Three electrons on a ring with two barriers

Three electrons (ħ = m = 1) move in the continuum on a ring of circumference 10, with −5 ≤ x ≤ 5, in the potential v(x) = 0.5χ[−1.25, −0.75] + 0.5χ[0.75, 1.25], where χ is 1 on its interval and 0 elsewhere. They have the softened Coulomb repulsion w(r) = 2/√(r² + 0.0625) along the chord r = (10/π)|sin(πΔx/10)|. E is the lowest doublet without flux. What does a flux Φ of half a quantum do?

Bounds, including those on w and one-electron levels, are rounded outwards (lower ones down, upper ones up). Gaps come from the printed numbers.

The lowest one-electron levels are:
Φ | orbital | free wavenumber | energy to first order in v | certified at least
0 | 1 | 0 | 0 + 0.050 | 0.034
0 | 2, 3 | ±(1/5)π | 0.197 + 0.050 ± 0.015 | 0.225, 0.270
0 | 4, 5 | ±(2/5)π | 0.790 + 0.050 ± 0.038 | 0.802, 0.871
½ | 1, 2 | ±(1/10)π | 0.049 + 0.050 ± 0.040 | 0.056, 0.127
½ | 3, 4 | ±(3/10)π | 0.444 + 0.050 ± 0.015 | 0.485, 0.500
Dropping w gives E ≥ 2 × 0.034 + 0.225 = 0.293, and w ≥ w(10/π) ≥ 0.626 for each of three pairs raises that to 2.171.

A preliminary trial state gives E ≤ 3.11. Bazley's inequality w ≥ P[P(w + c)⁻¹P]⁻¹P − c holds for any projection P and shift c > 0. If P keeps the orbital products with energy under the cutoff 3.11 + 3c, all others stay at or above 3.11, and a finite matrix gives the bound. Projected singly, the pairs in the orbitals (1,1,2), even or odd under exchange, would trade means for harmonic means:
pair | number | ⟨w⟩ | 1/⟨1/(w + 0.7)⟩ − 0.7
(1,1) even | 1 | 1.724 | 1.168
(1,2) odd | 1.5 | 1.609 − 0.804 ≈ 0.805 | 0.764
(1,2) even | 0.5 | 1.609 + 0.804 ≈ 2.413 | 1.649
First order is about 0.293 + 1.724 + 1.5 × 0.805 + 0.5 × 2.413 ≈ 4.431. The cutoff 5.21 keeps 170 doublets and gives 3.097. The best trial state's main configurations in the first eight orbitals have these uncertified weights.
orbitals | energy | in that matrix's lowest state | in the best trial state
(1,1,2) | 2 × 0.034 + 0.225 = 0.293 | 0.4590 | 0.4562
(2,3,3) | 0.225 + 2 × 0.270 = 0.765 | 0.1544 | 0.1540
(1,2,3) | 0.034 + 0.225 + 0.270 = 0.529 | 0.1536 | 0.1532
(1,2,4) | 0.034 + 0.225 + 0.802 = 1.061 | 0.1116 | 0.1124
(1,3,5) | 0.034 + 0.270 + 0.871 = 1.175 | 0.0772 | 0.0778
(3,4,5) | 0.270 + 0.802 + 0.871 = 1.943 | 0.0132 | 0.0137
(2,4,4) | 0.225 + 2 × 0.802 = 1.829 | 0.0080 | 0.0083
all others | – | 0.0230 | 0.0244

Rayleigh–Ritz gives upper bounds, and gaps are relative to w's effect, 2.81.
c | cutoff | states | lower | upper | gap | time
0.7 | 5.21 | 170 | 3.0977 | 3.1006 | 0.10% | 40 ms
2 | 9.11 | 434 | 3.0988 | 3.1000 | 0.043% | 0.10 s
5 | 18.11 | 1236 | 3.09941 | 3.09968 | 0.0096% | 0.79 s
At the fixed cutoff 9.11, c = 0.1 gives 3.09825, c = 1 gives 3.09864, c = 2 gives 3.09889 and c = 2.2 gives only the omitted states' 9.11 − 3 × 2.2 = 2.51. Altogether 3.09941 ≤ E ≤ 3.09968.

The same method encloses the other states.
state | bound without w | main orbitals and weight | lower | upper | minus E
lowest quartet at Φ = 0 | 0.529 | (1,2,3), 95% | 3.045552 | 3.045614 | [−0.054128, −0.053796]
lowest doublet at Φ = ½ | 0.239 | (1,1,2), 49% | 3.05065 | 3.05092 | [−0.04903, −0.04849]
lowest quartet at Φ = ½ | 0.668 | (1,2,3), 95% | 3.175768 | 3.175827 | [0.076088, 0.076417]
The flux raises the ground state by between 0.005036 and 0.005368. The ground state is a quartet at Φ = 0 and a doublet at Φ = ½.

Other repulsions give:
w | ground state at Φ = 0 | at Φ = ½ | shift
0.2/√(r² + 0.0625) | doublet [0.67196, 0.67295] | doublet [0.61807, 0.61906] | [−0.05488, −0.05290]
0.5/√(r² + 0.0625) | doublet [1.1474, 1.1493] | doublet [1.0949, 1.0970] | [−0.0544, −0.0504]
1/√(r² + 0.0625) | quartet [1.81059, 1.81087] | doublet [1.7854, 1.7869] | [−0.02547, −0.02369]
3/√(r² + 0.0625) | quartet [4.25432, 4.25455] | doublet [4.26643, 4.26686] | [0.01188, 0.01254]